Ground state of a quantum graph with two independent loops and eight Dirichlet ends

The wires are AB, AC, AD, CF, FH, GJ, HI, HK, IL, BO, FO, IO, JO, JO, MO of length 1; BE, CM, FG, GL, KM, KO, LO of length 3. On each, the Hamiltonian is −d²/dx². At an end marked O, ψ = 0. At the vertices A to M, ψ is continuous and its outgoing slopes add up to zero. Bound the lowest level λ₁.

Bounds are rounded outwards (lower ones down, upper ones up), and the tabulated energies are rounded up. Gaps come from the printed bounds.

The total length is 36, and cutting AD or BE would isolate a part from O, so rearrangement onto an interval with one free end gives λ₁ ≥ π²/5184 ≥ 0.00190.

The torsion function w solves −w″ = 1. Its vertex values, named after the vertices, obey Σ(own − neighbour's)/ℓ = Σℓ/2, summed over a vertex's wires, of lengths ℓ:

6A − 2B − 2C − 2D = 3
−6A + 14B − 2E = 15
−6A + 14C − 6F − 2M = 15
−2A + 2D = 1
−2B + 2E = 9
−3C + 10F − G − 3H = 9
−2F + 10G − 6J − 2L = 21
−2F + 6H − 2I − 2K = 3
−2H + 6I − 2L = 3
−2G + 6J = 3
−6H + 10K − 2M = 21
−2G − 6I + 10L = 21
−2C − 2K + 10M = 21

So (A, B, C, D, E, F, G, H, I, J, K, L, M) = (2420, 1846, 2358, 2579, 3277, 1764, 1872, 1944, 1443, 783, 2148, 1908, 1569)/318.

wire | ℓ | w, with x from the first end | maximum | ∫w | ∫w²
AB | 1 | 1210/159 − 415x/318 − x²/2 | 7.610 at A | 6.791 | 46.39
AC | 1 | 1210/159 + 97x/318 − x²/2 | 7.657 at x = 97/318 | 7.596 | 57.70
AD | 1 | 1210/159 + x − x²/2 | 8.110 at D | 7.943 | 63.12
BE | 3 | 923/159 + 3x − x²/2 | 10.30503 at E | 26.415 | 237.99
CF | 1 | 393/53 − 145x/106 − x²/2 | 7.415 at C | 6.564 | 43.38
CM | 3 | 393/53 + 107x/159 − x²/2 | 7.642 at x = 107/159 | 20.774 | 145.72
FG | 3 | 294/53 + 171x/106 − x²/2 | 6.848 at x = 171/106 | 19.401 | 125.83
FH | 1 | 294/53 + 113x/106 − x²/2 | 6.113 at H | 5.914 | 35.00
GJ | 1 | 312/53 − 155x/53 − x²/2 | 5.887 at G | 4.258 | 19.11
GL | 3 | 312/53 + 163x/106 − x²/2 | 7.069 at x = 163/106 | 20.080 | 134.75
HI | 1 | 324/53 − 57x/53 − x²/2 | 6.113 at H | 5.409 | 29.46
HK | 1 | 324/53 + 121x/106 − x²/2 | 6.755 at K | 6.517 | 42.51
IL | 1 | 481/106 + 104x/53 − x²/2 | 6 at L | 5.352 | 28.83
KM | 3 | 358/53 + 142x/159 − x²/2 | 7.154 at x = 142/159 | 19.783 | 131.62
BO | 1 | 923/159 − 1687x/318 − x²/2 | 5.805 at B | 2.986 | 11.72
FO | 1 | 294/53 − 535x/106 − x²/2 | 5.547 at F | 2.857 | 10.73
IO | 1 | 481/106 − 214x/53 − x²/2 | 4.538 at I | 2.352 | 7.25
JO | 1 | 261/106 − 104x/53 − x²/2 | 2.462 at J | 1.314 | 2.23
JO | 1 | 261/106 − 104x/53 − x²/2 | 2.462 at J | 1.314 | 2.23
KO | 3 | 358/53 − 239x/318 − x²/2 | 6.755 at K | 12.382 | 62.85
LO | 3 | 6 − x/2 − x²/2 | 6 at L | 45/4 | 51.53
MO | 1 | 523/106 − 235x/53 − x²/2 | 4.934 at M | 2.550 | 8.53

For a positive function, the least value of −w″/w is a lower bound (Barta), so λ₁ ≥ 1/max w ≥ 0.09703. As a trial state, w gives λ₁ ≤ ∫w/∫w² ≈ 199.80/1298.5, at most 0.1539.

Grounding one more vertex (ψ = 0 there) gives a lowest level of at most λ₂. The new torsion function peaks at 6.669 for A, 6.861 for B, 47/6 for C, 8.244 for D, 7.035 for E, 9.121 for F, 10.08 for G, 9.741 for H, 10.07 for I, 10.24 for J, 9.933 for K, 10.14 for L and 9.835 for M. With A grounded it has B = 2, C = 324639/96559, D = 1/2, E = 13/2, F = 388032/96559, G = 523356/96559, H = 504672/96559, I = 797463/193118, J = 445463/193118, K = 582414/96559, L = 546684/96559, M = 768369/193118 and peaks on GL, so Barta gives λ₂ ≥ 0.149.

With more digits, the energy of w is 199.8035/1298.490 ≈ 0.153874, and its variance is 36/1298.490 − 0.153874² ≈ 0.004047. Temple's inequality needs λ₂ above that energy, so 0.149 is of no use with w. Each further step solves −v″ = w and replaces w by v. The table gives its energy and variance, and Temple's bound both with λ₂ ≥ 0.149 and with λ₂ ≥ 0.198, which an exact count of levels proves.

step | upper | variance | lower, with 0.149 | with 0.198 | smaller gap/upper | time so far
1 | 0.1539 | 0.004047 | no bound | 0.0621 | 60% | <1 ms
2 | 0.14771 | 0.000341 | no bound | 0.1409 | 4.6% | 4 ms
3 | 0.14471 | 0.0001854 | 0.1014 | 0.1412 | 2.4% | 7 ms
4 | 0.1431 | 9.97×10⁻⁵ | 0.1262 | 0.1412 | 1.3% | 10 ms

With the bound on λ₂ at 1.38 times the last energy, this converges slowly. On a wire of length ℓ, a solution of energy k² is fixed by its end values, which allows an exact count. The number of levels below k² is Σ⌊kℓ/π⌋ plus the number of negative Gaussian pivots of the vertex matrix with diagonal Σ cot kℓ and off-diagonals −1/sin kℓ.

Here every kℓ is below π, so only the pivots count.

k | pivots, A to M | count
0.3758 | 7.60, 4.57, 4.36, 1.03, 0.106, 4.58, 3.22, 5.85, 6.33, 5.23, 1.94, 1.33, 0.0080 | 0
0.3759 | 7.60, 4.57, 4.36, 1.03, 0.105, 4.57, 3.21, 5.84, 6.33, 5.23, 1.94, 1.33, −0.014 | 1

The count alone gives 0.141225 ≤ λ₁ ≤ 0.141301.